Two bosons in a harmonic trap with a dimple, in one dimension

Two bosons (ħ = m = 1) move in the continuum on the whole line, in the potential v(x) = 0.125x² − 2 exp(−(x − 1)²). They have the Gaussian repulsion w(r) = 4 exp(−4r²). E is the lowest level, and E′ the second level.

Bounds, including those on v, orbital energies and Onsager's cost, are rounded outwards (lower ones down, upper ones up). Gaps come from the printed numbers.

Cutting the line at ±7 with Neumann conditions can only lower E, and v ≥ 6.124 outside. With one or two particles out there, their repulsion dropped and the rest bounded as below, the energy is at least −1.032 + 6.124 = 5.092 or 2 × 6.124 = 12.248. So a lower bound for |x| < 7 holds on the whole line, up to 5.092.

Inside the cuts, orbitals 1 to 6 have energies of at least −1.032, 0.233, 0.875, 1.466, 1.995, 2.518. Dropping w gives E ≥ −2 × 1.032 = −2.064.

Onsager: w is positive definite, so the two particles with countercharges 0.5 and 0.6 at 0 and 1.25 have energy ≥ 0, self-terms included. In place of their repulsion, v gains 0.5w(|x|) + 0.6w(|x − 1.25|), at a cost of ½(2 + 0.5² + 0.6²)w(0) + 0.3w(1.25) ≤ 5.223. The new levels inside the cuts give E ≥ 2 × 0.367 − 5.223 = −4.489, worse than dropping w.

A preliminary trial state gives E ≤ −1.02. Bazley's inequality w ≥ P[P(w + c)⁻¹P]⁻¹P − c holds for any projection P and shift c > 0. If P keeps the orbital products with energy under the cutoff −1.02 + c, all others stay at or above −1.02, and a finite matrix gives the bound. For the orbitals (1,1) alone, ⟨w⟩ ≈ 1.547 would become 1/0.7279 − 0.7 ≈ 0.674 at c = 0.7. The cutoff −0.32 keeps (1,1) and (1,2), where 1/(w + 0.7) ≈ [[0.728, −0.074], [−0.074, 0.939]]. From unrounded entries and orbital energies, H becomes [[−1.378, 0.109], [0.109, −0.424]], which gives −1.391. The best trial state's main configurations in the first eight orbitals have these uncertified weights.
orbitals | energy | in that matrix's lowest state | in the best trial state
(1,1) | −2 × 1.032 = −2.064 | 0.9875 | 0.7987
(1,3) | −1.032 + 0.875 = −0.157 | left out | 0.0703
(1,2) | −1.032 + 0.233 = −0.799 | 0.0125 | 0.0431
(2,2) | 2 × 0.233 = 0.466 | left out | 0.0376
(1,4) | −1.032 + 1.466 = 0.434 | left out | 0.0244
(2,3) | 0.233 + 0.875 = 1.108 | left out | 0.0059
(1,6) | −1.032 + 2.518 = 1.486 | left out | 0.0038
all others | – | under 0.0005 | 0.0162

Rayleigh–Ritz with walls at ±7 gives upper bounds, and gaps are relative to w's effect, 1.04.
c | cutoff | Neumann states | lower | upper | gap | time
0.7 | −0.32 | 2 | −1.40 | −0.55 | 82% | 30 ms
2 | 0.98 | 6 | −1.13 | −0.91 | 21% | 30 ms
5 | 3.98 | 24 | −1.046 | −0.995 | 4.9% | 30 ms
10 | 8.98 | 92 | −1.0304 | −1.0211 | 0.89% | 40 ms
30 | 28.98 | 421 | −1.027906 | −1.027841 | 0.0063% | 0.18 s
At the fixed cutoff 8.98, c = 0.5 gives −1.1188, c = 5 gives −1.0385, c = 10 gives −1.0304 and c = 11 gives only the omitted states' 8.98 − 11 = −2.02. Altogether −1.027906 ≤ E ≤ −1.027841.

The same method encloses the other states.
state | bound without w (inside the cuts) | main orbitals and weight | lower | upper | minus E
second level | −0.799 | (1,2), 63% | −0.276765 | −0.276730 | [0.751076, 0.751176]
third level | −0.157 | (1,3), 58% | 0.324965 | 0.324999 | [1.352806, 1.352905]

Other repulsions give:
w | E | E′ − E
0.4 exp(−4r²) | [−1.91282, −1.91279] | [1.21233, 1.21238]
exp(−4r²) | [−1.70771, −1.70765] | [1.12486, 1.12496]
2 exp(−4r²) | [−1.41909, −1.41899] | [0.97496, 0.97511]
6 exp(−4r²) | [−0.81626, −0.81622] | [0.64555, 0.64563]